Delsarte–Yudin and Cohn–Woo three-point bounds for 7 particles on the sphere S² with the inverse-cube repulsion 1/r³

N = 7 classical particles lie on the unit sphere in ℝ³, and r is the chord between two. The energy E sums 1/r³ over all 21 pairs, and E₀ is its minimum.

Bounds are rounded outwards (lower ones down, upper ones up). The percentages that pairs and triples leave or close come from the printed bounds, and shares of the slack are rounded so that they add up.

With t = x·y = 1 − r²/2, a pair has f(t) = 1/(2 − 2t)^(3/2). The zonal polynomials of S² are P₁ = t, P₂ = (3t² − 1)/2, P₃ = (5t³ − 3t)/2, P₄ = (35t⁴ − 30t² + 3)/8, … By the addition theorem, each structure factor S_k = 1 + (2/7) Σ_pairs P_k(t) is a sum of squares. For h = Σ c_k P_k,
E = 24.5 c₀ − 3.5 h(1) + Σ_pairs (f − h) + 3.5 Σ_(k≥1) c_k S_k,
so E₀ ≥ 24.5 c₀ − 3.5 h(1) if h ≤ f and c₁, c₂, … ≥ 0.

Where should h touch f? The uniform moments are ⟨t^j⟩ = 0, 1/3, 0, 1/5, … If S₁ to S_m vanished, a particle's 6 partners would have Σ t^j = 7⟨t^j⟩ − 1 = −1, 4/3, −1, 2/5, … up to j = m. Rule m, the Gauss or Radau quadrature for these sums, puts w partners at each root t of a polynomial. As f's derivatives are nonnegative, its Hermite interpolant there is an h ≤ f. Each has c_k ≥ 0, and proves E₀ ≥ 3.5 Σ w f. The last column is the rule's own 1 + Σ w P_(m+1)(t), which no real configuration can make negative. All entries are calculated from the unrounded t and w.
m | polynomial | t (w) | f(t) | lower bound | S_(m+1)
1 | 6t + 1 | −1/6 (6) | 0.2806 | 5.89 | −1.8
2 | (t + 1)(15t − 1) | −1 (1.31), 1/15 (4.69) | 0.1250, 0.3921 | 7.007 | −0.78
3 | 9t² + 6t − 1 | −0.805 (1.94), 0.138 (4.06) | 0.1458, 0.4418 | 7.269 | 1.8
At m = 4, the rule has a root outside (−1, 1). Rule 3 has S₅ = 2.7, S₆ = −0.56, S₇ = 0.48, S₈ = 1.3, S₉ = 1.7. Imposing S_k ≥ 0 up to k = 16 gives 7.281.

For an explicit h of degree 3, round the nodes to −0.8, −0.8, 0.1, 0.1 (doubled where h is tangent). Calculated unrounded and shown to 4 decimals, f's divided differences are
order 0: 0.1464, 0.1464, 0.4141, 0.4141
order 1: 0.122, 0.2974, 0.6901
order 2: 0.1949, 0.4364
order 3: 0.2683
h = 0.1464 + 0.122(t + 0.8) + 0.1949(t + 0.8)² + 0.2683(t + 0.8)²(t − 0.1)
= 0.3516 + 0.5626t + 0.5973t² + 0.2683t³
= 0.5507 + 0.7236 P₁ + 0.3982 P₂ + 0.1073 P₃.
Here f − h = (t + 0.8)²(t − 0.1)² f⁽⁴⁾(ξ)/24 ≥ 0, h(1) = 1.7798 and E₀ ≥ 7.26.

Could real particles follow rule 3? Call its shells A, B. The polynomials ℓ_a = Σ ℓ_ak P_k that are 1 on shell a and 0 on the others are 0.1464 − 1.0607 P₁, 0.8536 + 1.0607 P₁. Sums of their products would be uniform averages, so a pair in shell c, at t, would carry 7 Σ ℓ_ak ℓ_bk P_k(t)/n_k − ℓ_a(1)δ_bc − ℓ_b(1)δ_ac triangles with the other sides a and b, where n_k = 1, 3 counts harmonics. The table uses the unrounded t and ℓ.
ab on c | Gram determinant | count
AA on A | −1.985 | −0.134
AB on A | −0.135 | 1.073
BB on A | 0.284 | 2.987
AA on B | −0.135 | 0.513
AB on B | 0.284 | 1.427
BB on B | 0.948 | 1.634
The count is negative for AA on A. The count is positive, although a negative determinant forbids the triangle, for AB on A and AA on B. About one particle, each of its B partners would see others at azimuthal cosines −0.84 (×1.427), 0.121 (×1.634), so (from the unrounded values) their structure factors on S¹ would start 0, 0, 0.63, 1.5, 3.31, −1.58, first negative at k = 6.

For three distinct particles x, y, z let u = x·y, v = x·z, p = y·z − uv and q = (1 − u²)(1 − v²). The zonal polynomials of the azimuths about x become Q₀ = 1, Q₁ = p, Q₂ = 2p² − q, Q₃ = 4p³ − 3pq, Q₄ = 8p⁴ − 8p²q + q², Q₅ = 16p⁵ − 20p³q + 5pq², … Averaged over triples, M_k[i, j] = 5⟨u^i v^j Q_k⟩ + ⟨u^(i+j) (1 − u²)^k⟩ is positive semidefinite, by the same addition theorem, and the Gram determinant requires q ≥ p². A semidefinite program adds this up to total degree D, and interval arithmetic verifies its bound.
D | moments | nearest shells t (w) with w > 0.06, uncertified | lower bound | seconds
6 | 22 | −1 (0.3), −0.75 (1.6), −0.03 (1.5), 0.21 (2.6) | 7.3644 | 0.3
8 | 40 | −1 (0.2), −0.83 (1.4), −0.26 (1), 0.1 (1.9), 0.28 (1.5) | 7.4371 | 0.5
10 | 66 | …, −0.81 (1.2), −0.47 (0.5), −0.05 (1.6), 0.23 (2.2), 0.36 (0.2) | 7.4511 | 0.5
12 | 101 | …, −0.83 (1), −0.66 (0.5), −0.23 (0.6), 0.03 (1.7), 0.27 (1.9) | 7.45627 | 2.9
14 | 146 | …, −0.74 (0.7), −0.45 (0.3), −0.09 (1.3), 0.14 (1.3), 0.29 (1.4) | 7.45913 | 15
16 | 203 | …, −0.56 (0.3), −0.18 (0.7), 0.04 (1.4), 0.23 (1.3), 0.31 (0.7) | 7.46065 | 37

The best of 1000 numerical descents has, numerically, the point group C2 and 4 kinds of site (2 + 2 + 2 + 1). Its pairs lie at t = −0.999 (×1), −0.826 (×1), −0.808 (×2), −0.778 (×2), −0.139 (×2), −0.067 (×2), 0.018 (×2), 0.077 (×2), 0.110 (×2), 0.295 (×2), 0.301 (×2), 0.305 (×1), where f = 0.1251, 0.1433, 0.1454, 0.1491, 0.2908, 0.3209, 0.3634, 0.3990, 0.4210, 0.5975, 0.6054, 0.6106 (at the unrounded t). Its verified energy gives 7.46065 ≤ E₀ ≤ 7.46411. Pairs alone leave 2.5% of the upper bound. Triples close 45.5% of that at D = 6, 85.2% at D = 8, 92.9% at D = 10, 95.7% at D = 12, 97.3% at D = 14 and 98.1% at D = 16, leaving 0.046%.

At D = 8 the gain over pairs (uncertified) falls to 42% without M₁, 63% without M₂ and 79% without M₃. It stays above 95% without any one of q ≥ p², M₀ and M₄. At D = 16, S₁ to S₇ are 0, 0.017, 0.11, 1.9, 1.8, 0.43, 0.54 in the relaxed optimum (where 0 means under 10⁻⁴) and 1.8×10⁻⁵, 0.028, 0.053, 2.0, 1.8, 0.18, 0.72 in the trial. On the trial, the certificate's slack comes from penalized triangles (31%), M₂ (28%), M₀ (10%), M₆ (8%), M₃ (8%), M₅ (6%), M₄ (6%) and smaller terms (3%). No pair's slack can exceed the gap, so interval bounds on it show that a ground state has every r in [0.56, 0.6] or [0.95, 2].